Three strictly correlated electrons in a dot of 13 squares

In the continuous plane, the density ρ is constant on unit squares, listed with their lowest corners: A (3,0) 0.1, B (1,1) 0.2, C (2,1) 0.3, D (3,1) 0.25, E (1,2) 0.3, F (2,2) 0.35, G (3,2) 0.3, H (4,2) 0.15, J (0,3) 0.1, K (1,3) 0.25, L (2,3) 0.3, M (3,3) 0.25, P (2,4) 0.15. Pairs at distance d repel with w = 1/d. V is the least mean repulsion of any plan, a joint distribution of the 3 positions with density ρ.

Bounds on V are rounded outwards (lower ones down, upper ones up). Gaps come from the printed numbers.

With ∫rρ = (7.75, 7.75) and ∫r²ρ = 45.80, the mean d² of a pair is at most (45.80 − 120.13/3) ≈ 5.76, which would need a fixed centre of mass. As w is falling and convex in d², V ≥ 1.250.

A plan on cell centres becomes a continuous one, with the same distances, when all particles slide together across their cells. This one gives V ≤ 1.499:
probability | cells | d² | repulsion, rounded
0.1 | AFP | 5, 17, 4 | 0.447 + 0.243 + 0.500 = 1.190
0.2 | BGL | 5, 5, 2 | 0.447 + 0.447 + 0.707 = 1.601
0.15 | CEM | 2, 5, 5 | 0.707 + 0.447 + 0.447 = 1.601
0.1 | CGK | 2, 5, 5 | 0.707 + 0.447 + 0.447 = 1.601
0.05 | CKM | 5, 5, 4 | 0.447 + 0.447 + 0.500 = 1.394
0.1 | DEL | 5, 5, 2 | 0.447 + 0.447 + 0.707 = 1.601
0.05 | DEM | 5, 4, 5 | 0.447 + 0.500 + 0.447 = 1.394
0.05 | DFJ | 2, 13, 5 | 0.707 + 0.277 + 0.447 = 1.431
0.05 | DFP | 2, 10, 4 | 0.707 + 0.316 + 0.500 = 1.523
0.05 | FHJ | 4, 5, 17 | 0.500 + 0.447 + 0.243 = 1.190
0.1 | FHK | 4, 2, 10 | 0.500 + 0.707 + 0.316 = 1.523

For a lower bound, take any plan and round each coordinate up or down at random, independently and without bias, to a mesh of spacing h. That adds a variance of h²/6 on average, so if w″ ≤ κ the repulsion rises by at most κh²/6 for each pair and axis, or κh² in all. Lowering 1/d to (3c² − d²)/(2c³) for d < c makes κ = 2/c³. Whatever the plan, each cell's weight goes equally to its corners, giving node occupations m. So for any potential u on the nodes, the rounded plan costs at least the mesh bound, Σmu + min(repulsion − Σu), minimized over all their configurations. For h = 1 and c = 2.3, with an optimal u rounded:
y = 0, x = 3, 4: m = 0.025, 0.025; u = 0.056, 0
y = 1, x = 1, 2, 3, 4: m = 0.05, 0.125, 0.1625, 0.0875; u = 0.103, 0.289, 0.335, 0.207
y = 2, x = 1, 2, 3, 4, 5: m = 0.125, 0.2875, 0.3, 0.175, 0.0375; u = 0.289, 0.516, 0.54, 0.37, 0.132
y = 3, x = 0, 1, 2, 3, 4, 5: m = 0.025, 0.1625, 0.3, 0.3, 0.175, 0.0375; u = 0.056, 0.324, 0.54, 0.592, 0.402, 0.132
y = 4, x = 0, 1, 2, 3, 4: m = 0.025, 0.0875, 0.175, 0.175, 0.0625; u = 0, 0.207, 0.37, 0.402, 0.255
y = 5, x = 2, 3: m = 0.0375, 0.0375; u = 0.132, 0.132
Rounded down, Σmu is 1.1794 and the minimum is 0.0720, with particles at (3, 1), (1, 3) and (4, 4).

Finer meshes, with upper bounds from sliding plans across cells of side h (the best of which stands for V in gap/V), give
h | nodes | c | mesh bound | κh², rounded up | V ≥ | V ≤ | gap/V | time
1 | 24 | 2.3 | 1.251 | 0.165 | 1.086 | 1.499 | 30% | 0.03 s
1/2 | 73 | 2 | 1.331 | 0.063 | 1.268 | 1.412 | 10% | 0.1 s
1/3 | 148 | 1.9 | 1.351 | 0.033 | 1.318 | 1.399 | 5.8% | 0.5 s
1/4 | 249 | 1.9 | 1.354 | 0.019 | 1.335 | 1.395 | 4.3% | 1 s
1/6 | 529 | 1.8 | 1.367 | 0.010 | 1.357 | 1.392 | 2.5% | 19 s

Averages over the finest plan (uncertified):
one electron in | the others' centre | nearest neighbour
A, around (3.5, 0.5) | (2.2, 3.0) | 2.4
B, around (1.5, 1.5) | (3.0, 3.0) | 2.0
C, around (2.5, 1.5) | (2.6, 3.2) | 1.8
D, around (3.5, 1.5) | (2.2, 3.1) | 1.9
E, around (1.5, 2.5) | (3.2, 2.6) | 1.8
F, around (2.5, 2.5) | (2.7, 2.7) | 1.8
G, around (3.5, 2.5) | (2.0, 2.6) | 1.8
H, around (4.5, 2.5) | (2.1, 2.7) | 2.2
J, around (0.5, 3.5) | (2.9, 2.2) | 2.4
K, around (1.5, 3.5) | (3.1, 2.2) | 1.9
L, around (2.5, 3.5) | (2.6, 2.0) | 1.8
M, around (3.5, 3.5) | (2.2, 2.2) | 1.9
P, around (2.5, 4.5) | (2.7, 2.1) | 2.2